Raising a lower bound with T1 and T2 operators, a few at a time: one C–C π bond and one C–C σ bond of triacetylene with its C4–C5 bond stretched to 2.90 Å

Triacetylene (C₆H₂, SMILES C#CC#CC#C, with its heavy atoms numbered from the left), with its C4–C5 bond stretched from 1.35 to 2.90 Å. Bond lengths in Å: C3–C4 1.22. We keep 4 electrons in 4 atom-centred combinations of RHF/6-31G orbitals, and freeze the other 34. They are 1 = sp(C4→C5), 2 = sp(C5→C4), 3 = p(C3), 4 = p(C4).

Let a_p and b_p remove an up and a down electron from orbital p, and E_pq = a_p†a_q + b_p†b_q. Then H = Σ h_pq E_pq + ½ Σ (pq|rs) (E_pq E_rs − δ_qr E_ps) is defined by these rounded integrals, with h_pq = h_qp and (pq|rs) = (qp|rs) = (rs|pq). Any others are set to zero. That can drop small repulsion integrals, apart from their mean field, which we add to h. With that and the rounding, this H is only a model of the active space. Energies are in millihartree.
h11 = −1639, h22 = −1189, h33 = −1163, h44 = −1433, h12 = −44, h34 = −179
(11|11) = 662, (11|22) = 272, (11|33) = 294, (11|44) = 552, (22|22) = 665, (22|33) = 145, (22|44) = 215, (33|33) = 637, (33|44) = 349, (44|44) = 619
(12|12) = 5, (13|13) = 5, (14|14) = 65, (34|34) = 5
(11|12) = −15, (11|34) = −16, (22|12) = −16, (22|34) = −3, (33|12) = −5, (33|34) = −10, (44|12) = −15, (44|34) = −9
(13|14) = −9

E₀ is the lowest energy of this finite-basis H for N↑ = 2 up and N↓ = 2 down electrons. Write u_p = a_p†a_p and d_p = b_p†b_p for the occupations. ⟨H⟩ is linear in the moments, the expectation values of normal-ordered products, which make up the reduced density matrices (RDMs). As H is real, we can take the state to be real, so that a product and its adjoint have the same moment. We also average every state over exchanging up and down, so that ⟨d1⟩ = ⟨u1⟩ and so on. Minimizing ⟨H⟩ over all values of the moments that meet a chosen set of necessary conditions is a semidefinite program, and gives a lower bound (the variational 2-RDM method, or bootstrap).

The N-representability conditions that we impose are:
- Sum rules: ⟨(N↑ − 2)X⟩ = ⟨(N↓ − 2)X⟩ = 0, where X is 1, a_p†a_q or b_p†b_q.
- The square O†O has ⟨O†O⟩ ≥ 0 for every real combination O of the operators in a chosen basis, so that their moment matrix ⟨A†B⟩ is positive semidefinite. It has a block for each way of changing N↑ and N↓, up to exchanging them: a†a (with b†b and 1), a†b, aa, ba, a†a†, a†b†, a and a†. Complete blocks give the P (pair), Q (hole pair) and G (particle–hole) conditions.

For a cubic operator O, the three-body terms cancel in the anticommutator {O†, O} = O†O + OO†, which we take as its square. So ⟨{O†, O}⟩ ≥ 0 is one more condition on the same moments (Erdahl). Cubic operators in the basis get blocks of their own, with entries ⟨{A†, B}⟩. The blocks are a†aa (with b†ba) and b†aa, which if complete give the T2 condition, and aaa and baa, which give T1. As in the T2′ condition, block a†aa can also take linear operators L′ and L″, through ⟨(O + L′)†(O + L′) + (O + L″)(O + L″)†⟩ ≥ 0. We still write this as ⟨{O†, O}⟩, counting L′ and L″ among O's terms and marking them, as in a1′ and a1″.

This H is small enough to diagonalize, so we do that first. To make a trial state, we take the main kets of the exact lowest state, and optimize and round their amplitudes. This trial state, which we don't normalize, gives an upper bound. In its kets, pq creates the singlet pair a_p†b_q† + a_q†b_p†, and pp creates a_p†b_p†.
ψ = 100|12 34⟩ + 67|12 33⟩ + 65|12 44⟩ + 34|11 34⟩ + 32|22 34⟩ + 28|11 33⟩ + 27|22 44⟩ + 22|11 44⟩ + 19|22 33⟩ + 14|14 23⟩ − 2|33 44⟩
Its energy is U ≈ −3973.355, and its correlation energy, counted from the determinant of its most occupied natural orbitals, is 121. The orbitals hold 1.01, 0.99, 1.01 and 0.99 electrons. By the gap we mean U minus the lower bound, and by a gain or loss a rise or fall of the lower bound. We also use E₀ to judge our progress and decide when to stop.

We start with every linear and quadratic operator in the basis. The bound is then −3977.36.

At each step we look for single operators or small groups that would rule out the current minimizer, and shortlist them, mainly by cheap estimates that use ψ. We try each candidate by solving again, and keep the one that raises the bound most per operator. Those that we show or work through are picked afterwards: the winner, and a sample that favours large gains and violations. Choices are made before rounding, and ties or very near ties are broken arbitrarily. Gains, losses and computed bounds follow from the rounded gaps, so a very small gain or loss shows as zero. Moments, matrix entries, weights and other diagnostics are each rounded from unrounded values, so they can disagree in the last digits, or show as zero when small. Numbers are computed in floating point unless they are called proved. Proved bounds are rounded outwards, and the windows between them come from the printed numbers, as do percentages. By the minimizer we mean the optimal moments, taken near their analytic centre if they aren't unique.

In tables, O combines the new operators, and perhaps some already in the basis, so that its square has a negative average at the minimizer.

Steps 1 to 4, showing only what we keep:
step | gap | add | O | ⟨{O†, O}⟩ | in ψ | gain
1 | 4.00 | b1†a2a1, b3†a3a2, b4†a3a1, b4†a4a2 | b1†a2a1 + 0.8 b4†a4a2 + 0.5 b3†a3a2 − 0.2 b4†a3a1 | −0.022 | 0.0004 | 1.42
2 | 2.580 | b2†a2a1 | b1†a2a1 + 0.6 b2†a2a1 − 0.1 b3†a3a2 | −0.0035 | 0.0033 | 0.679
3 | 1.901 | b3†a3a1 | b1†a2a1 + b2†a2a1 − 0.2 b3†a3a1 − 0.14 b3†a3a2 | −0.0028 | 0.0025 | 0.347
4 | 1.554 | b2†a4a3 | b2†a4a3 − 0.1 b3†a3a1 | −0.0015 | 0.0023 | 0.240

The dual solution is a certificate: it writes ⟨H⟩ as the bound plus nonnegative terms, such as weighted squares. A term's slack is its value in ψ, so the slacks add up to the gap and show where the bound, or ψ, falls short. In a tight certificate, an operator's square can therefore have a large weight only if the operator nearly annihilates ψ. A certificate's split into squares isn't unique, so squares that we quote in different places can come from different splits. If a square averages to −v at the minimizer, forcing it up to zero should raise the bound by about kv²/2, where k is its stiffness. A new operator often gains more than that, since it allows other squares too. One extra solve gives the stiffness of every square: 1/k = gᵀ(∇²Φ)⁻¹g, where g is the gradient of that average with respect to the independent moments, and Φ = −μ Σ log det is the interior-point solver's barrier, summed over the blocks and scalar inequalities, at the central path's point with μ = gap/200.

Step 5. The gap is 1.314. We try 22 candidates, and show 9.
Terms with most slack, taking at most one from each block: the square of u4 + d4 + 0.86 u1 − 2.46 + … with weight 353 has 0.45; the square of a1†b1† − 0.44 a2†b2† + 0.09 a1†b2† + 0.09 a2†b1† + … with weight 289 has 0.31; the square of b4a1 + b1a4 − 0.71 b3a1 − 0.71 b1a3 + … with weight 4.5 has 0.09.
(a) The minimizer has ⟨d4a3†a4⟩ = 0.2278 (0.2309 in ψ; coefficient −36 in ⟨H⟩, counting every term with this moment) and ⟨u3d4⟩ = 0.3281 (0.3300 in ψ). For A = b3a4a3 and B = b4a4a3,
⟨{A†, A}⟩ = 1 − 2⟨u3⟩ − ⟨u4⟩ + ⟨u3u4⟩ + ⟨u3d3⟩ + ⟨u3d4⟩ = 0.0000
⟨{A†, B}⟩ = −⟨a3†a4⟩ + ⟨d3a3†a4⟩ + ⟨d4a3†a4⟩ = −0.0021, ⟨{B†, B}⟩ = 1 − ⟨u3⟩ − 2⟨u4⟩ + ⟨u3u4⟩ + ⟨u3d4⟩ + ⟨u4d4⟩ = 0.0001
So O = A + B has ⟨{O†, O}⟩ = −0.0041, against 0.00013 in ψ.
Adding b3a4a3 and b4a4a3 would give the enlarged matrix the lowest eigenvalue −0.0021, whose eigenvector's square has stiffness 91000, which suggests a gain of 0.20. They gain 0.269, and separately they gain 0.001 and 0.000.
(b) The minimizer has ⟨a1†a3†a4a2⟩ = 0.165 (0.153 in ψ; coefficient 0 in ⟨H⟩) and ⟨u1d3⟩ = 0.284 (0.280 in ψ). For A = b2†a4a3, B = b4†a3a1, C = b3†a4a1 and D = b4†a4a2,
⟨{A†, A}⟩ = ⟨u2⟩ − ⟨u2d3⟩ − ⟨u2d4⟩ + ⟨u3u4⟩ = 0.0002
⟨{A†, B}⟩ = ⟨a1†b2†b4a4⟩ = −0.0017, ⟨{B†, B}⟩ = ⟨u4⟩ + ⟨u1u3⟩ − ⟨u1d4⟩ − ⟨u3d4⟩ = 0.1779
⟨{A†, C}⟩ = −⟨a1†b2†b3a3⟩ = 0.0035, ⟨{B†, C}⟩ = −⟨a3†b3†b4a4⟩ = −0.1639, ⟨{C†, C}⟩ = ⟨u3⟩ + ⟨u1u4⟩ − ⟨u1d3⟩ − ⟨u3d4⟩ = 0.1556
⟨{A†, D}⟩ = −⟨a2†b2†b4a3⟩ = −0.0007, ⟨{B†, D}⟩ = ⟨a1†a3†a4a2⟩ = 0.1652, ⟨{C†, D}⟩ = −⟨a1†b4†b3a2⟩ = −0.1246, ⟨{D†, D}⟩ = ⟨u4⟩ + ⟨u2u4⟩ − ⟨u2d4⟩ − ⟨u4d4⟩ = 0.284
So O = A − B − 0.9C + 0.2D has ⟨{O†, O}⟩ = −0.0039, against 0.0026 in ψ.
Adding b3†a4a1 would give eigenvalue −0.0023 and stiffness 24000, so we expect 0.063. It gains 0.120.
Gains from other candidates: b1†a3a1, b1†a4a2 and b2†a4a1 → 0.087; b1†a4a2, b2†a4a1 and b2†a3a2 → 0.056; b1†a4a3 → 0.077; b3†a2a1 and b3†a4a3 → 0.040; b4†a4a1 → 0.023; b4†a3a2 → 0.082; b3a2a1 and b3a4a3 → 0.040.
We keep b3a4a3 and b4a4a3.

Step 6. The gap is 1.045. We try 23 candidates, and show 8.
The minimizer has ⟨a1†b2†b4a3⟩ = 0.012 (0.003 in ψ; coefficient 0 in ⟨H⟩) and ⟨u2d4⟩ = 0.2759 (0.2726 in ψ). For A = b2†a4a3, B = b3†a3a1 and C = b4†a4a1,
⟨{A†, A}⟩ = ⟨u2⟩ − ⟨u2d3⟩ − ⟨u2d4⟩ + ⟨u3u4⟩ = 0.0003
⟨{A†, B}⟩ = ⟨a1†b2†b3a4⟩ = 0.0090, ⟨{B†, B}⟩ = ⟨u3⟩ + ⟨u1u3⟩ − ⟨u1d3⟩ − ⟨u3d3⟩ = 0.2837
⟨{A†, C}⟩ = −⟨a1†b2†b4a3⟩ = −0.0120, ⟨{B†, C}⟩ = −⟨a3†b4†b3a4⟩ = −0.3262, ⟨{C†, C}⟩ = ⟨u4⟩ + ⟨u1u4⟩ − ⟨u1d4⟩ − ⟨u4d4⟩ = 0.3760
So O = A + 0.6B + 0.56C has ⟨{O†, O}⟩ = −0.0015, against 0.00048 in ψ.
Adding b4†a4a1 would give eigenvalue −0.0010 and stiffness 21000, so we expect 0.011. It gains 0.023.
Other candidates:
add | lowest eigenvector of the enlarged matrix | eigenvalue −v | eigenvector's square in ψ | k | kv²/2 | gain
b3†a4a1 | 0.6 b4†a3a1 + 0.5 b3†a4a1 − 0.4 b2†a2a1 − 0.3 b4†a4a2 + … | −0.0029 | 0.00064 | 7800 | 0.033 | 0.139
b3†a4a1, b3†a4a2, b4†a4a1 | 0.5 b4†a3a1 + 0.5 b3†a4a1 − 0.4 b2†a2a1 + 0.4 b3†a3a1 + … | −0.0045 | 0.00027 | 7000 | 0.071 | 0.238
b3†a4a2, b4†a3a2 | 0.6 b3†a4a2 + 0.5 b4†a3a2 − 0.4 b4†a4a2 − 0.4 b1†a2a1 + … | −0.0043 | 0.00037 | 6300 | 0.058 | 0.285
b3a2a1 | 0.9 b3a4a3 + 0.3 b4a4a3 − 0.2 b3a2a1 | −0.00021 | 0.00012 | 1600000 | 0.035 | 0.061
b1a3a1, b2a3a2, b1a4a2 | 0.8 b1a3a1 − 0.5 b2a3a2 − 0.2 b1a4a2 + 0.2 b4a4a3 + … | −0.0018 | 0.00048 | 98000 | 0.16 | 0.247
b1a3a2 | 0.9 b3a4a3 + 0.3 b4a4a3 + 0.023 b1a3a2 | −0.00023 | 0.00021 | 1400000 | 0.037 | 0.063
b1a3a2, b2a4a2 | 0.9 b3a4a3 − 0.3 b2a4a2 + 0.1 b4a4a3 + 0.1 b1a3a2 | −0.00082 | 0.00063 | 120000 | 0.040 | 0.087
We keep b3†a4a2 and b4†a3a2. To see why b4†a3a2 and b3†a4a2 go together, note that (b4†a3a2)†|12 44⟩ = −(b3†a4a2)†|12 33⟩. These kets have amplitudes 65 and 67 in ψ, so they cancel in the adjoint of b4†a3a2 + 0.97 b3†a4a2. Its square averages to 0.0016 in ψ, against 0.16 for b4†a3a2 alone. The new certificate has b3†a4a2 in the square of b3†a4a2 + 0.93 b4†a3a2 − 0.14 b3†a3a1 + 0.09 b2†a4a3 + …, with weight 235.

Step 7. The gap is 0.760. We try 22 candidates, and show 8.
Slack in each block or other part of the certificate, leaving out any that rounds to zero: a†a 0.24, a†b 0.08, ba 0.12, a†b† 0.17, b†aa 0.12, baa 0.03.
Terms with most slack: the square of u1 + d1 + 0.47 u4 − 1.14 + … with weight 143 has 0.18; the square of a1†b1† − 0.32 a3†b3† + 0.27 a4†b4† − 0.22 a2†b2† + … with weight 127 has 0.11.
The minimizer has ⟨u1d3⟩ = 0.2828 (0.2802 in ψ) and ⟨a1†a4†a3a2⟩ = 0.136 (0.143 in ψ; coefficient 0 in ⟨H⟩). For A = b2†a3a1, B = b1†a3a2 and C = b1†a4a1,
⟨{A†, A}⟩ = ⟨u2⟩ + ⟨u1u3⟩ − ⟨u1d2⟩ − ⟨u2d3⟩ = 0.0649
⟨{A†, B}⟩ = −⟨a1†b1†b2a2⟩ = −0.05623, ⟨{B†, B}⟩ = ⟨u1⟩ − ⟨u1d2⟩ − ⟨u1d3⟩ + ⟨u2u3⟩ = 0.0489
⟨{A†, C}⟩ = −⟨a1†b3†b4a2⟩ = −0.1692, ⟨{B†, C}⟩ = ⟨a1†a4†a3a2⟩ = 0.1355, ⟨{C†, C}⟩ = ⟨u1⟩ + ⟨u1u4⟩ − ⟨u1d1⟩ − ⟨u1d4⟩ = 0.49
So O = A + 0.8B + 0.1C has ⟨{O†, O}⟩ = −0.0010, against 0.00026 in ψ.
Adding b1†a4a1, b1†a3a2 and b2†a3a1 would give eigenvalue −0.00085 and stiffness 360000, so we expect 0.13. They gain 0.128, though none of them helps alone.
Other candidates:
add | eigenvector | −v | in ψ | k | kv²/2 | gain
b1†a4a3 | 0.7 b1†a4a3 − 0.5 b4†a4a2 − 0.5 b3†a3a2 + 0.09 b1†a2a1 + … | −0.0017 | 0.00013 | 12000 | 0.017 | 0.020
b4†a4a1 | 0.7 b2†a4a3 + 0.5 b3†a3a1 + 0.5 b4†a4a1 + 0.2 b2†a2a1 + … | −0.0017 | 0.00013 | 11000 | 0.016 | 0.015
b3a2a1 | 0.9 b3a4a3 + 0.3 b4a4a3 − 0.2 b3a2a1 | −0.00027 | 0.00014 | 1400000 | 0.051 | 0.071
b2a3a1 | 0.9 b3a4a3 + 0.4 b4a4a3 + 0.023 b2a3a1 | −0.00021 | 0.00020 | 2200000 | 0.049 | 0.070
b1a3a2 | 0.9 b3a4a3 + 0.3 b4a4a3 + 0.03 b1a3a2 | −0.00034 | 0.00029 | 1000000 | 0.058 | 0.083
b2a3a2 | 0.9 b3a4a3 + 0.5 b4a4a3 − 0.04 b2a3a2 | −0.000069 | 0.00019 | 3800000 | 0.009 | 0.017
b2a4a2 | 0.9 b3a4a3 + 0.4 b4a4a3 + 0.05 b2a4a2 | −0.00018 | 0.00019 | 3200000 | 0.052 | 0.061
We keep b1a3a2, which takes three electrons from sp(C4→C5), sp(C5→C4) and p(C3). The new certificate has b1a3a2 in the square of b3a4a3 + 0.5 b4a4a3 + 0.012 b1a3a2, with weight 411.

Step 8. The gap is 0.677. We try 22 candidates, and show 8.
The minimizer has ⟨a1†b2†b3a4⟩ = 0.008 (0.003 in ψ; coefficient 0 in ⟨H⟩) and ⟨u1d3⟩ = 0.2822 (0.2802 in ψ). For A = b3†a2a1, B = b2†a4a2 and C = b1†a4a1,
⟨{A†, A}⟩ = ⟨u3⟩ + ⟨u1u2⟩ − ⟨u1d3⟩ − ⟨u2d3⟩ = 0.0002
⟨{A†, B}⟩ = ⟨a1†b2†b3a4⟩ = 0.0079, ⟨{B†, B}⟩ = ⟨u2⟩ + ⟨u2u4⟩ − ⟨u2d2⟩ − ⟨u2d4⟩ = 0.3936
⟨{A†, C}⟩ = −⟨a1†b2†b4a3⟩ = −0.0062, ⟨{B†, C}⟩ = −⟨a1†b2†b1a2⟩ = −0.4361, ⟨{C†, C}⟩ = ⟨u1⟩ + ⟨u1u4⟩ − ⟨u1d1⟩ − ⟨u1d4⟩ = 0.4857
So O = A − 0.6B − 0.5C has ⟨{O†, O}⟩ = −0.0016, against 0.0015 in ψ.
Adding b1†a4a1, b2†a4a2 and b3†a2a1 would give eigenvalue −0.0012 and stiffness 6800, so we expect 0.005. They gain 0.006, though none of them helps alone.
Other candidates:
add | eigenvector | −v | in ψ | k | kv²/2 | gain
b1†a4a1, b1†a3a2, b2†a3a1 | 0.8 b2†a3a1 + 0.6 b1†a3a2 + 0.1 b1†a4a1 | −0.00075 | 0.00020 | 440000 | 0.12 | 0.116
b1†a4a3 | 0.7 b1†a4a3 + 0.5 b4†a4a2 + 0.4 b3†a3a2 − 0.2 b1†a2a1 + … | −0.0019 | 0.00005 | 6900 | 0.012 | 0.016
b4†a4a1 | 0.7 b2†a4a3 − 0.5 b3†a3a1 − 0.5 b4†a4a1 − 0.1 b2†a2a1 + … | −0.0019 | 0.00004 | 6200 | 0.011 | 0.012
b1a2a1, b4a3a1, b3a4a1 | 0.7 b1a2a1 − 0.5 b4a3a1 + 0.4 b3a4a1 | −0.0016 | 0.00028 | 6400 | 0.008 | 0.008
b3a2a1 | 0.9 b3a4a3 + 0.3 b4a4a3 − 0.3 b3a2a1 + … | −0.00025 | 0.00013 | 370000 | 0.012 | 0.024
b4a2a1 | 0.8 b3a4a3 + 0.6 b4a4a3 − 0.1 b4a2a1 + … | −0.000090 | 0.00012 | 3000000 | 0.012 | 0.030
b2a3a1 | 0.8 b3a4a3 + 0.4 b2a3a1 − 0.4 b1a3a2 + 0.1 b4a4a3 | −0.0012 | 0.00058 | 7000 | 0.005 | 0.009
We keep b1†a4a1, b1†a3a2 and b2†a3a1.

Step 9. The gap is 0.561. We try 26 candidates, and show 6.
Terms with most slack: the square of u1 + d1 + 0.76 u4 − 1.49 + … with weight 110 has 0.17; the square of b4a1 + b1a4 + 0.86 b3a2 + 0.86 b2a3 + … with weight 4.2 has 0.09; the square of b3†a4a2 + 0.93 b4†a3a2 + 0.38 b4†a4a2 + 0.36 b2†a4a3 + … with weight 170 has 0.05.
The minimizer has ⟨u1⟩ = 0.507 (0.504 in ψ) and ⟨a1†b1†b4a4⟩ = −0.0028 (−0.0009 in ψ; coefficient 130 in ⟨H⟩). For A = b4a4a3, B = b2a3a2, C = b1a3a1 and D = b1a3a2,
⟨{A†, A}⟩ = 1 − ⟨u3⟩ − 2⟨u4⟩ + ⟨u3u4⟩ + ⟨u3d4⟩ + ⟨u4d4⟩ = 0.00050
⟨{A†, B}⟩ = −⟨a2†b2†b4a4⟩ = 0.00143, ⟨{B†, B}⟩ = 1 − 2⟨u2⟩ − ⟨u3⟩ + ⟨u2u3⟩ + ⟨u2d2⟩ + ⟨u2d3⟩ = 0.05003
⟨{A†, C}⟩ = −⟨a1†b1†b4a4⟩ = 0.00279, ⟨{B†, C}⟩ = ⟨a1†b1†b2a2⟩ = 0.05592, ⟨{C†, C}⟩ = 1 − 2⟨u1⟩ − ⟨u3⟩ + ⟨u1u3⟩ + ⟨u1d1⟩ + ⟨u1d3⟩ = 0.06455
⟨{A†, D}⟩ = −⟨a1†b2†b4a4⟩ = 0.0012, ⟨{B†, D}⟩ = −⟨a1†a2⟩ + ⟨d2a1†a2⟩ + ⟨d3a1†a2⟩ = −0.012, ⟨{C†, D}⟩ = −⟨a1†a2⟩ + ⟨d1a1†a2⟩ + ⟨u3a1†a2⟩ = 0.009, ⟨{D†, D}⟩ = 1 − ⟨u1⟩ − ⟨u2⟩ − ⟨u3⟩ + ⟨u1d2⟩ + ⟨u1d3⟩ + ⟨u2u3⟩ = 0.48
So O = A + 0.7B − 0.66C + 0.03D has ⟨{O†, O}⟩ = −0.00057, against 0.00049 in ψ.
Adding b1a3a1 and b2a3a2 would give eigenvalue −0.00038 and stiffness 690000, so we expect 0.050. They gain 0.039, and separately they gain 0.003 and 0.000.
Other candidates:
add | eigenvector | −v | in ψ | k | kv²/2 | gain
b1†a3a1 | 0.8 b2†a3a1 + 0.6 b1†a3a2 + 0.1 b1†a4a1 + 0.03 b1†a3a1 | −0.00041 | 0.00012 | 450000 | 0.038 | 0.056
b1†a4a2 | 0.8 b2†a3a1 + 0.6 b1†a3a2 + 0.1 b1†a4a2 + 0.09 b1†a4a1 | −0.00077 | 0.00031 | 390000 | 0.12 | 0.129
b1†a4a3 | 0.7 b1†a4a3 + 0.5 b4†a4a2 + 0.5 b3†a3a2 − 0.1 b1†a2a1 + … | −0.0014 | 0.00005 | 9400 | 0.009 | 0.012
b2†a4a1 | 0.8 b2†a3a1 + 0.6 b1†a3a2 − 0.1 b2†a4a1 + 0.1 b1†a4a1 | −0.00085 | 0.00037 | 390000 | 0.14 | 0.147
b4†a2a1 | 0.7 b2†a3a1 + 0.6 b1†a3a2 − 0.4 b4†a2a1 + 0.09 b1†a4a1 | −0.00010 | 0.00011 | 1000000 | 0.005 | 0.011
We keep b2†a4a1, which takes two electrons from sp(C4→C5) and p(C4) and puts one into sp(C5→C4). The new certificate has b2†a4a1 in the square of b2†a3a1 + 0.79 b1†a3a2 + 0.12 b1†a4a1 − 0.06 b2†a4a1, with weight 226, and its cross terms with b2†a4a1 supply all of the coefficient −28 of ⟨u1a3†a4⟩ in ⟨H⟩.

Step 10. The gap is 0.414. We try 24 candidates, and show 9.
Terms with most slack: the square of b4a1 + b1a4 + 0.9 b3a2 + 0.9 b2a3 + … with weight 4.8 has 0.11; the square of u4 + d4 + 0.78 u1 − 1.95 + … with weight 183 has 0.07; the square of a1†b1† + 0.92 a2†b2† + 0.34 a1†b2† + 0.34 a2†b1† + … with weight 186 has 0.05.
add | eigenvector | −v | in ψ | k | kv²/2 | gain
b1†a4a2, b2†a4a2, b4†a4a3 | 0.6 b2†a4a2 + 0.5 b1†a4a1 + 0.4 b1†a4a2 + 0.4 b2†a4a1 + … | −0.0012 | 0.00003 | 22000 | 0.016 | 0.037
b1†a4a3 | 0.7 b1†a4a3 − 0.4 b4†a4a2 − 0.4 b3†a3a2 − 0.4 b3†a4a2 + … | −0.00044 | 0.000077 | 15000 | 0.001 | 0.012
b2†a4a2 | 0.7 b2†a4a2 + 0.6 b1†a4a1 + 0.3 b1†a3a2 + 0.1 b2†a3a1 + … | −0.00079 | 0.00014 | 27000 | 0.008 | 0.010
b3†a4a3 | 0.7 b2†a3a1 + 0.6 b1†a3a2 − 0.3 b3†a4a3 − 0.05 b2†a4a1 + … | −0.00012 | 0.000042 | 1600000 | 0.012 | 0.025
b4†a4a1 | 0.6 b3†a3a1 − 0.6 b2†a2a1 + 0.4 b4†a4a1 + 0.3 b2†a4a3 + … | −0.00078 | 0.000030 | 20000 | 0.006 | 0.012
b4a2a1 | 0.7 b3a4a3 + 0.7 b4a4a3 − 0.1 b4a2a1 + … | −0.000061 | 0.00012 | 5200000 | 0.010 | 0.014
b1a4a1 | 0.9 b3a4a3 + 0.4 b4a4a3 − 0.1 b1a4a1 + 0.04 b1a3a2 | −0.00012 | 0.00011 | 2200000 | 0.016 | 0.021
b2a4a1, b1a4a2 | 0.6 b4a4a3 + 0.6 b1a4a2 − 0.5 b2a4a1 + 0.2 b3a4a3 + … | −0.00069 | 0.00056 | 8400 | 0.002 | 0.008
b2a4a2 | 0.9 b3a4a3 + 0.4 b4a4a3 − 0.09 b2a4a2 + 0.05 b1a3a2 | −0.000056 | 0.000089 | 2500000 | 0.004 | 0.006
We keep b3†a4a3, which takes two electrons from p(C3) and p(C4) and puts one into p(C3).

Step 11. The gap is 0.389. We try 24 candidates.
As a check, we then solve for each operator not yet in block b†aa, with these gains: b1†a3a1 → 0.011; b1†a4a2 → 0.003; b1†a4a3 → 0.013; b2†a3a2 → 0.010; b2†a4a2 → 0.026; b3†a2a1 → 0.005; b3†a4a1 → 0.018; b4†a2a1 → 0.001; b4†a4a1 → 0.017; b4†a4a3 → 0.000.
And for each not yet in block baa: b1a2a1 → 0.000; b2a2a1 → 0.000; b3a2a1 → 0.010; b4a2a1 → 0.020; b1a3a1 → 0.003; b2a3a1 → 0.000; b3a3a1 → 0.000; b4a3a1 → 0.000; b1a4a1 → 0.015; b2a4a1 → 0.008; b3a4a1 → 0.000; b4a4a1 → 0.000; b2a3a2 → 0.001; b3a3a2 → 0.000; b4a3a2 → 0.000; b1a4a2 → 0.006; b2a4a2 → 0.003; b3a4a2 → 0.000; b4a4a2 → 0.000; b1a4a3 → 0.000; b2a4a3 → 0.000.
The best of these is also the best of our candidates. We keep b2†a4a2, which takes two electrons from sp(C5→C4) and p(C4) and puts one into sp(C5→C4). Note that (b2†a4a2)†|12 34⟩ = −(b1†a4a1)†|12 34⟩ and (b2†a4a2)†|14 23⟩ = (b1†a4a1)†|12 34⟩. In ψ, |12 34⟩ and |14 23⟩ have amplitudes 100 and 14, so they cancel in the adjoint of b2†a4a2 + 0.86 b1†a4a1. Its square averages to 0.0029 in ψ, against 0.40 for b2†a4a2 alone. The new certificate has b2†a4a2 in the square of b2†a3a1 + 0.88 b1†a3a2 + 0.82 b1†a4a1 + 0.75 b2†a4a2 + …, with weight 20.

Step 12. The gap is 0.363. We try 22 candidates, and show 9.
Slack by part: a†a 0.076, a†b 0.020, ba 0.104, a†b† 0.061, b†aa 0.060, baa 0.042.
(a) The minimizer has ⟨a1†b2†b3a4⟩ = 0.008 (0.003 in ψ; coefficient 0 in ⟨H⟩) and ⟨u1⟩ = 0.5012 (0.5037 in ψ). For A = b1†a4a3, B = b4†a4a2 and C = b3†a3a2,
⟨{A†, A}⟩ = ⟨u1⟩ − ⟨u1d3⟩ − ⟨u1d4⟩ + ⟨u3u4⟩ = 0.0003
⟨{A†, B}⟩ = −⟨a1†b2†b3a4⟩ = −0.00791, ⟨{B†, B}⟩ = ⟨u4⟩ + ⟨u2u4⟩ − ⟨u2d4⟩ − ⟨u4d4⟩ = 0.2861
⟨{A†, C}⟩ = ⟨a1†b2†b4a3⟩ = 0.0079, ⟨{B†, C}⟩ = −⟨a3†b4†b3a4⟩ = −0.3267, ⟨{C†, C}⟩ = ⟨u3⟩ + ⟨u2u3⟩ − ⟨u2d3⟩ − ⟨u3d3⟩ = 0.3738
So O = A + 0.7B + 0.6C has ⟨{O†, O}⟩ = −0.0010, against 0.00042 in ψ.
Adding b1†a4a3 would give eigenvalue −0.00080 and stiffness 8400, so we expect 0.003. It gains 0.016.
(b) The minimizer has ⟨a1†b2†b3a4⟩ = 0.008 (0.003 in ψ; coefficient 0 in ⟨H⟩). For A = b3a4a3, B = b2a3a1 and C = b1a3a2,
⟨{A†, A}⟩ = 1 − 2⟨u3⟩ − ⟨u4⟩ + ⟨u3u4⟩ + ⟨u3d3⟩ + ⟨u3d4⟩ = 0.00024
⟨{A†, B}⟩ = −⟨a1†b2†b3a4⟩ = −0.00791, ⟨{B†, B}⟩ = 1 − ⟨u1⟩ − ⟨u2⟩ − ⟨u3⟩ + ⟨u1u3⟩ + ⟨u1d2⟩ + ⟨u2d3⟩ = 0.3956
⟨{A†, C}⟩ = −⟨a1†b2†b4a3⟩ = −0.00793, ⟨{B†, C}⟩ = ⟨a1†b2†b1a2⟩ = 0.43602, ⟨{C†, C}⟩ = 1 − ⟨u1⟩ − ⟨u2⟩ − ⟨u3⟩ + ⟨u1d2⟩ + ⟨u1d3⟩ + ⟨u2u3⟩ = 0.4834
So O = A + 0.3B − 0.26C has ⟨{O†, O}⟩ = −0.00012, against 0.00032 in ψ.
Adding b2a3a1 would give eigenvalue −0.00016 and stiffness 22000, so we expect less than 0.001. It gains 0.000.
Gains from other candidates: b1†a3a1 → 0.009; b1†a4a2 → 0.001; b1†a4a2 and b2†a3a2 → 0.019; b2†a3a2 → 0.009; b4†a4a1 → 0.008; b4a2a1 → 0.024; b2a4a2 → 0.001.
We keep b4a2a1, which takes three electrons from sp(C4→C5), sp(C5→C4) and p(C4). The new certificate has b4a2a1 in the square of b3a4a3 + 0.66 b4a4a3 − 0.1 b4a2a1 + …, with weight 320.

Step 13. The gap is 0.339. We try 22 candidates, and show 8.
add | eigenvector | −v | in ψ | k | kv²/2 | gain
b1†a3a1 | 0.7 b2†a3a1 + 0.6 b1†a3a2 − 0.2 b3†a4a3 − 0.06 b1†a3a1 + … | −0.00027 | 0.00029 | 86000 | 0.003 | 0.009
b1†a4a2, b2†a3a2 | 0.6 b1†a4a2 + 0.4 b1†a3a2 + 0.4 b2†a4a1 + 0.3 b2†a4a2 + … | −0.00056 | 0.000081 | 27000 | 0.004 | 0.013
b3†a2a1 | 0.7 b3†a2a1 + 0.4 b2†a4a2 + 0.4 b1†a4a1 + 0.3 b3†a4a3 + … | −0.00036 | 0.000030 | 9900 | 0.001 | 0.006
b3†a4a1 | 0.5 b4†a3a1 + 0.4 b3†a4a1 − 0.4 b2†a4a3 − 0.4 b2†a2a1 + … | −0.00011 | 0.000054 | 27000 | <0.001 | 0.003
b4†a2a1 | 0.7 b2†a3a1 + 0.6 b1†a3a2 − 0.3 b4†a2a1 − 0.2 b3†a4a3 + … | −0.000015 | 0.000022 | 1000000 | <0.001 | 0.000
b4†a4a1 | 0.7 b2†a4a3 + 0.5 b3†a3a1 + 0.5 b4†a4a1 + 0.2 b2†a2a1 + … | −0.00035 | 0.000027 | 7200 | <0.001 | 0.003
b4†a4a3 | 0.7 b2†a3a1 + 0.6 b1†a3a2 − 0.4 b3†a4a3 + 0.07 b4†a4a3 + … | −0.000021 | 0.000070 | 1400000 | <0.001 | 0.001
b1a4a1 | 0.9 b3a4a3 + 0.5 b4a4a3 − 0.09 b1a4a1 − 0.07 b4a2a1 + … | −0.000084 | 0.000085 | 2700000 | 0.010 | 0.018
We keep b1a4a1, which takes three electrons from sp(C4→C5) and p(C4). The new certificate has b1a4a1 in the square of b3a4a3 + 0.72 b4a4a3 − 0.12 b4a2a1 − 0.05 b1a4a1 + …, with weight 280, and its cross terms with b1a4a1 supply −21 of the coefficient −36 of ⟨a1†b1†b4a3⟩ in ⟨H⟩.

Step 14. The gap is 0.321. We try 18 candidates, and show 7.
add | eigenvector | −v | in ψ | k | kv²/2 | gain
b1†a3a1 | 0.7 b2†a3a1 + 0.6 b1†a3a2 − 0.2 b2†a4a1 − 0.06 b1†a3a1 + … | −0.00031 | 0.00032 | 73000 | 0.004 | 0.010
b1†a4a3 | 0.7 b1†a4a3 + 0.5 b4†a4a2 + 0.5 b3†a3a2 − 0.1 b1†a2a1 + … | −0.0010 | 0.00003 | 11000 | 0.006 | 0.006
b2†a3a2 | 0.7 b2†a3a1 + 0.6 b1†a3a2 − 0.2 b2†a4a1 + 0.05 b2†a3a2 + … | −0.00024 | 0.00030 | 120000 | 0.003 | 0.009
b3†a2a1 | 0.7 b3†a2a1 − 0.5 b2†a4a2 − 0.4 b1†a4a1 − 0.3 b3†a4a3 + … | −0.00095 | 0.000022 | 11000 | 0.005 | 0.004
b4†a4a1 | 0.7 b2†a4a3 − 0.5 b3†a3a1 − 0.5 b4†a4a1 − 0.2 b2†a2a1 + … | −0.0010 | 0.00003 | 10000 | 0.005 | 0.005
b2a2a1, b4a3a2, b3a4a2 | 0.8 b2a2a1 + 0.5 b3a4a2 − 0.4 b4a3a2 | −0.00077 | 0.00024 | 11000 | 0.003 | 0.002
b2a3a1 | 0.8 b3a4a3 + 0.5 b2a3a1 − 0.4 b1a3a2 − 0.2 b1a4a1 + … | −0.00073 | 0.000087 | 11000 | 0.003 | 0.003
We keep b1†a3a1, which takes two electrons from sp(C4→C5) and p(C3) and puts one into sp(C4→C5).

Step 15. The gap is 0.311. We try 19 candidates, and show 9.
(a) The minimizer has ⟨a1†a2†a4a3⟩ = 0.0011 (0.0005 in ψ; coefficient 0 in ⟨H⟩). For A = b3a4a3, B = b4a4a3, C = b3a2a1 and D = b4a2a1,
⟨{A†, A}⟩ = 1 − 2⟨u3⟩ − ⟨u4⟩ + ⟨u3u4⟩ + ⟨u3d3⟩ + ⟨u3d4⟩ = 0.000165
⟨{A†, B}⟩ = −⟨a3†a4⟩ + ⟨d3a3†a4⟩ + ⟨d4a3†a4⟩ = −0.000083, ⟨{B†, B}⟩ = 1 − ⟨u3⟩ − 2⟨u4⟩ + ⟨u3u4⟩ + ⟨u3d4⟩ + ⟨u4d4⟩ = 0.00030
⟨{A†, C}⟩ = ⟨a1†a2†a4a3⟩ = 0.00111, ⟨{B†, C}⟩ = 0, ⟨{C†, C}⟩ = 1 − ⟨u1⟩ − ⟨u2⟩ − ⟨u3⟩ + ⟨u1u2⟩ + ⟨u1d3⟩ + ⟨u2d3⟩ = 0.0067
⟨{A†, D}⟩ = 0, ⟨{B†, D}⟩ = ⟨a1†a2†a4a3⟩ = 0.00111, ⟨{C†, D}⟩ = −⟨a3†a4⟩ + ⟨d1a3†a4⟩ + ⟨d2a3†a4⟩ = 0.0001, ⟨{D†, D}⟩ = 1 − ⟨u1⟩ − ⟨u2⟩ − ⟨u4⟩ + ⟨u1u2⟩ + ⟨u1d4⟩ + ⟨u2d4⟩ = 0.0066
So O = A + 0.5B − 0.2C − 0.1D has ⟨{O†, O}⟩ = −0.000060, against 0.00018 in ψ.
Adding b3a2a1 would give eigenvalue −0.000081 and stiffness 730000, so we expect 0.002. It gains 0.006.
(b) The minimizer has ⟨a1†b2†b3a4⟩ = 0.007 (0.003 in ψ; coefficient 0 in ⟨H⟩). For A = b1†a4a3, B = b4†a4a2 and C = b3†a3a2,
⟨{A†, A}⟩ = ⟨u1⟩ − ⟨u1d3⟩ − ⟨u1d4⟩ + ⟨u3u4⟩ = 0.0003
⟨{A†, B}⟩ = −⟨a1†b2†b3a4⟩ = −0.0068, ⟨{B†, B}⟩ = ⟨u4⟩ + ⟨u2u4⟩ − ⟨u2d4⟩ − ⟨u4d4⟩ = 0.2860
⟨{A†, C}⟩ = ⟨a1†b2†b4a3⟩ = 0.0064, ⟨{B†, C}⟩ = −⟨a3†b4†b3a4⟩ = −0.3268, ⟨{C†, C}⟩ = ⟨u3⟩ + ⟨u2u3⟩ − ⟨u2d3⟩ − ⟨u3d3⟩ = 0.3741
So O = A + 0.7B + 0.6C has ⟨{O†, O}⟩ = −0.0012, against 0.00042 in ψ.
Adding b1†a4a3 would give eigenvalue −0.00091 and stiffness 11000, so we expect 0.005. It gains 0.008.
Gains from other candidates: b1†a4a2 → 0.002; b3†a4a1 → 0.006; b4†a4a1 → 0.007; b1a2a1, b4a3a1 and b3a4a1 → 0.002; b2a2a1, b4a3a2 and b3a4a2 → 0.002; b2a2a1, b4a3a2 and b2a4a3 → 0.000; b2a4a2 → 0.000.
We keep b1†a4a3, which takes two electrons from p(C3) and p(C4) and puts one into sp(C4→C5).

Step 16. The gap is 0.303. We try 22 candidates, and show 10.
add | eigenvector | −v | in ψ | k | kv²/2 | gain
b3†a2a1 | 0.7 b3†a2a1 − 0.5 b2†a3a1 − 0.5 b1†a3a2 − 0.2 b1†a4a1 + … | −0.000020 | 0.000010 | 600000 | <0.001 | 0.000
b3†a4a1 | 0.6 b1†a4a3 + 0.5 b4†a3a1 + 0.5 b3†a4a1 − 0.2 b2†a2a1 + … | −0.00017 | 0.000008 | 130000 | 0.002 | 0.006
b4†a2a1 | 0.6 b2†a3a1 − 0.6 b4†a2a1 + 0.5 b1†a3a2 − 0.2 b3†a4a3 + … | −0.000031 | 0.000051 | 780000 | <0.001 | 0.001
b4†a4a1 | 0.5 b4†a4a1 + 0.5 b2†a2a1 + 0.5 b3†a3a1 + 0.4 b1†a2a1 + … | −0.000077 | 0.000010 | 73000 | <0.001 | 0.001
b1a2a1, b3a3a2, b4a4a2 | 0.9 b1a2a1 + 0.3 b3a3a2 − 0.3 b4a4a2 | −0.000051 | 0.000079 | 490000 | 0.001 | 0.000
b3a2a1 | 0.9 b3a4a3 + 0.5 b4a4a3 − 0.07 b3a2a1 − 0.07 b4a2a1 + … | −0.0000036 | 0.000068 | 44000000 | <0.001 | 0.001
b3a2a1, b1a3a1, b2a3a2 | 0.7 b4a4a3 − 0.5 b1a3a1 + 0.5 b2a3a2 + 0.2 b4a2a1 + … | −0.00015 | 0.000009 | 380000 | 0.004 | 0.011
b1a3a1 | 0.9 b3a4a3 + 0.4 b4a4a3 − 0.09 b4a2a1 + 0.011 b1a3a1 + … | −0.0000038 | 0.000050 | 49000000 | <0.001 | 0.001
b1a3a1, b2a3a2 | 0.7 b4a4a3 − 0.5 b1a3a1 + 0.5 b2a3a2 + 0.2 b4a2a1 + … | −0.00014 | 0.000025 | 570000 | 0.006 | 0.009
b2a4a1 | 0.9 b3a4a3 + 0.5 b4a4a3 − 0.1 b4a2a1 + 0.005 b2a4a1 + … | −0.0000034 | 0.000050 | 54000000 | <0.001 | 0.001
We keep b3†a4a1, which takes two electrons from sp(C4→C5) and p(C4) and puts one into p(C3). Note that b3†a4a1|12 44⟩ = −b4†a3a1|12 33⟩. These kets have amplitudes 65 and 67 in ψ, so they cancel in b3†a4a1 + 0.97 b4†a3a1. Its square averages to 0.0016 in ψ, against 0.16 for b3†a4a1 alone. The new certificate has b3†a4a1 in the square of b2†a4a3 − 0.72 b4†a3a1 + 0.7 b1†a2a1 − 0.65 b3†a4a1 + 0.45 b3†a4a2 + …, with weight 78, and its cross terms with b3†a4a1 supply −45 of the coefficient −60 of ⟨u4a1†a2⟩ in ⟨H⟩.

Step 17. The gap is 0.297. We try 18 candidates, and show 5.
Gains from some candidates: b2†a3a2 → 0.001; b3†a2a1 → 0.002; b3a2a1 → 0.003; b2a3a1 → 0.003; b2a3a1 and b2a4a2 → 0.004.
A larger group can help where its members can't. So when progress is slow, we may also add many of a block's operators at once, and repeatedly drop those that the certificate needs least. Of the groups along the way that are small enough for one step (never over 14) and keep over 15% of the gain that the pruning starts with, we take the one that gains most per operator. Blocks that are hardly violated or lack fewer than four operators are left out. A dash means that the operators added gain too little to be worth pruning, or that pruning left no such group. In block a†aa the pruning starts from only 64 of the missing operators.
block | lowest eigenvalue if complete | missing operators | gain from all | group left by pruning | its gain | per operator
a†aa | −0.0025 | 96 | 0.215 | u1a2, u2a1, d1a1, d1a2, b1†b2a2, d2a1, d2a2, b3†b4a1, b3†b2a4, b4†b1a3, b4†b2a3, a2′ | 0.081 | 0.0068
b†aa | −0.00013 | 6 | 0.010 | b3†a2a1, b4†a2a1 | 0.007 | 0.0035
baa | −0.00013 | 19 | 0.010 | b1a3a1, b2a3a2 | 0.004 | 0.0020
We keep u1a2, u2a1, d1a1, d1a2, b1†b2a2, d2a1, d2a2, b3†b4a1, b3†b2a4, b4†b1a3, b4†b2a3 and a2′.

At step 16 we also tried adding many operators at once and pruning them, but got no better small group. With 35 operators added, the bound is −3973.571 and the gap is 0.216. We stop here, because little is left to gain in this way.

To judge what completing one block would gain, we can add up kv²/2 over the negative eigenvectors that it would have at the last minimizer:
block | lowest eigenvalue | Σ kv²/2 | gain
a†aa | −0.0014 | 0.16 | 0.134
b†aa | −0.00036 | 0.013 | 0.020
aaa | 0 | 0 | 0.000
baa | −0.00036 | 0.013 | 0.020
Completing every cubic block would leave a gap of 0.081.

To see which of the first 16 choices still matter, we take each out of the final basis in turn:
operators | gain when added | loss if removed now
b1†a2a1, b3†a3a2, b4†a3a1, b4†a4a2 | 1.42 | 1.885
b2†a2a1 | 0.679 | 0.029
b3†a3a1 | 0.347 | 0.055
b2†a4a3 | 0.240 | 0.010
b3a4a3, b4a4a3 | 0.269 | 0.416
b3†a4a2, b4†a3a2 | 0.285 | 0.182
b1a3a2 | 0.083 | 0.041
b1†a4a1, b1†a3a2, b2†a3a1 | 0.116 | 0.183
b2†a4a1 | 0.147 | 0.125
b3†a4a3 | 0.025 | 0.006
b2†a4a2 | 0.026 | 0.013
b4a2a1 | 0.024 | 0.022
b1a4a1 | 0.018 | 0.013
b1†a3a1 | 0.010 | 0.045
b1†a4a3 | 0.008 | 0.020
b3†a4a1 | 0.006 | 0.024

A cheaper search takes the candidate with the highest score per operator at each step, without trying the others. Let −v be the lowest eigenvalue that the candidate's block would have at the minimizer, and s the average in ψ of that eigenvector's square. From the same start, each score picks up to 15 operators, and stops sooner if it finds no candidate that fits. These are its picks, and the gap after each:
By the violation v: b1†a2a1, b3†a3a2 and b4†a4a2 → 3.10; b2†a2a1 → 2.524; b3†a4a2 and b4†a3a2 → 2.308; b3†a3a1 → 1.666; b2†a4a3 → 1.413; b1†a4a3 → 1.279; b4†a3a1 → 0.922; b3†a4a1 → 0.889; b4†a4a1 → 0.724; b1†a4a1, b1†a3a2 and b2†a3a1 → 0.537.
By the relative violation v/(v + s): b2†a4a3 → 3.92; b1†a4a3 → 3.58; b4†a3a1 → 3.51; b4†a4a1 → 3.48; b2†a2a1 → 3.16; b3†a3a1 → 3.09; b4†a3a2 → 3.02; b3†a4a2 → 2.429; b3†a4a1 → 2.347; b3†a3a2 → 2.316; b4†a4a2 → 2.077; b1†a2a1 → 0.724; b3†a2a1 → 0.699; b4†a2a1 → 0.662; b3†a4a3 → 0.578.
By their product v²/(v + s): b1†a2a1, b3†a3a2 and b4†a4a2 → 3.10; b1a2a1 and b2a2a1 → 2.102; b3†a4a2, b4†a3a1 and b4†a3a2 → 1.461; b1†a4a3 → 1.247; b3†a4a1 → 1.123; b1†a3a1, b1†a3a2, b1†a4a2 and b2†a3a1 → 0.958; b1†a4a1 → 0.794.
By the estimate kv²/2, capped at gap × v/(v + s): b1†a2a1, b4†a3a1 and b4†a4a2 → 3.00; b3a4a3 and b4a4a3 → 2.224; b3†a4a1 → 1.887; b4a3a1 and b3a4a1 → 1.491; b4a4a2 → 1.360; b2a3a1 → 1.125; b1a4a3 → 1.050; b3a4a2 and b2a4a3 → 0.903; b1a3a2 → 0.882; b4a4a1 → 0.843.
The search above left 0.561 after 15 operators.

The sum-of-squares certificate for the conditions that we chose, rounded to rational numbers and verified in exact arithmetic, proves E₀ ≥ −3973.571. These are some of its main squares:
weight | operator | slack
230 | b1†a2a1 + 0.56 b2†a4a3 + 0.41 b2†a2a1 + 0.28 b4†a4a2 + … | 0.003
145 | b4†a4a2 + 0.84 b3†a3a2 − 0.18 b2†a2a1 + 0.12 b2†a4a3 + … | 0.0002
114 | b2†a3a1 + 0.93 b1†a3a2 − 0.38 b3†a4a3 − 0.17 b2†a4a1 + … | 0.021
109 | b3†a4a2 + 0.95 b4†a3a2 + 0.28 b4†a3a1 + 0.22 b3†a4a1 + … | 0.009
55 | a2′ − 0.81 d1a2 − 0.64 u1a2 − 0.56 d2a1 + … | 0.032
8.7 | b3†a4a3 + 0.97 b1†a4a1 + 0.96 b2†a4a2 + … | <0.0001
Note that (b1†a3a2)†|11 34⟩ = −(b2†a3a1)†|22 34⟩. These kets have amplitudes 34 and 32 in ψ, so they cancel in the adjoint of b1†a3a2 + 1.1 b2†a3a1. Its square averages to 0.0039 in ψ, against 0.051 for b1†a3a2 alone.

With the trial state, we have proved −3973.571 ≤ E₀ ≤ −3973.355, a window of 0.216, or 0.18% of ψ's correlation energy. Our earlier diagonalization gave E₀ ≈ −3973.404, so the lower bound is off by 0.167 and the upper by 0.049.